Three bosons in a lattice of four wells, in one dimension

Three bosons (ħ = m = 1) move in the continuum between hard walls at x = ±4, in the potential v(x) = 2 cos(πx). They have the softened dipolar repulsion w(r) = 0.5/(r² + 0.5625)^(3/2). E is the lowest level, and E′ the second level.

Bounds, including those on one-particle levels and Onsager's cost, are rounded outwards (lower ones down, upper ones up). Gaps come from the printed numbers.

The lowest one-particle levels are:
orbital | free wavenumber | energy to first order in v | certified at least
1 | (1/8)π | 0.077 + 0 | −0.324
2 | (1/4)π | 0.308 + 0 | −0.167
3 | (3/8)π | 0.694 + 0 | 0.035
4 | (1/2)π | 1.234 − 1.000 | 0.142
Dropping w gives E ≥ −3 × 0.324 = −0.972.

Onsager: w is positive definite, so the three particles with countercharges 0.3, 0.7 and 0.3 at −2.75, 0 and 2.75 have energy ≥ 0, self-terms included. In place of their repulsion, v gains 0.3w(|x + 2.75|) + 0.7w(|x|) + 0.3w(|x − 2.75|), at a cost of ½(3 + 0.3² + 0.7² + 0.3²)w(0) + 0.42w(2.75) + 0.09w(5.5) ≤ 2.185. The new levels give E ≥ −3 × 0.045 − 2.185 = −2.320, worse than dropping w.

A preliminary trial state gives E ≤ −0.47. Bazley's inequality w ≥ P[P(w + c)⁻¹P]⁻¹P − c holds for any projection P and shift c > 0. If P keeps the orbital products with energy under the cutoff −0.47 + 3c, all others stay at or above −0.47, and a finite matrix gives the bound. Projected singly, the pairs in the orbitals (1,1,1), even or odd under exchange, would trade means for harmonic means:
pair | number | ⟨w⟩ | 1/⟨1/(w + 0.02)⟩ − 0.02
(1,1) even | 3 | 0.326 | 0.062
First order is about −0.972 + 3 × 0.326 ≈ 0.006. The cutoff −0.41 keeps seven states and gives −0.690. The best trial state's main configurations in the first eight orbitals have these uncertified weights.
orbitals | energy | in that matrix's lowest state | in the best trial state
(1,1,1) | −3 × 0.324 = −0.972 | 0.8477 | 0.4697
(1,1,3) | −2 × 0.324 + 0.035 = −0.613 | 0.0779 | 0.2935
(1,2,2) | −0.324 − 2 × 0.167 = −0.658 | 0.0744 | 0.1400
(2,3,4) | −0.167 + 0.035 + 0.142 = 0.010 | left out | 0.0427
(1,4,4) | −0.324 + 2 × 0.142 = −0.040 | left out | 0.0269
(1,2,4) | −0.324 − 0.167 + 0.142 = −0.349 | left out | 0.0130
(3,3,3) | 3 × 0.035 = 0.105 | left out | 0.0064
all others | – | under 0.0005 | 0.0078

Rayleigh–Ritz gives upper bounds, and gaps are relative to w's effect, 0.501.
c | cutoff | states | lower | upper | gap | time
0.02 | −0.41 | 7 | −0.69 | −0.36 | 66% | 80 ms
0.2 | 0.13 | 17 | −0.503 | −0.462 | 8.2% | 80 ms
1.5 | 4.03 | 48 | −0.4766 | −0.4685 | 1.6% | 0.097 s
3 | 8.53 | 117 | −0.4717 | −0.4705 | 0.24% | 0.13 s
7 | 20.53 | 408 | −0.470904 | −0.470838 | 0.013% | 0.26 s
15 | 44.53 | 1263 | −0.4708578 | −0.4708553 | 0.00050% | 2.0 s
At the fixed cutoff 20.53, c = 0.35 gives −0.471454, c = 3.5 gives −0.470960, c = 7 gives −0.470904 and c = 7.7 gives only the omitted states' 20.53 − 3 × 7.7 = −2.57. Altogether −0.4708578 ≤ E ≤ −0.4708553.

The same method encloses the other states.
state | bound without w | main orbitals and weight | lower | upper | minus E
second level | −0.815 | (1,1,2), 41% | −0.3207046 | −0.3207024 | [0.1501507, 0.1501554]
third level | −0.658 | (1,2,4), 32% | −0.1434602 | −0.1434578 | [0.3273951, 0.3274000]

Other repulsions give:
w | E | E′ − E
0.05/(r² + 0.5625)^(3/2) | [−0.88081, −0.88080] | [0.16998, 0.17001]
0.125/(r² + 0.5625)^(3/2) | [−0.77249, −0.77247] | [0.17324, 0.17328]
0.25/(r² + 0.5625)^(3/2) | [−0.63896, −0.63893] | [0.16230, 0.16235]
0.75/(r² + 0.5625)^(3/2) | [−0.36292, −0.36290] | [0.15567, 0.15571]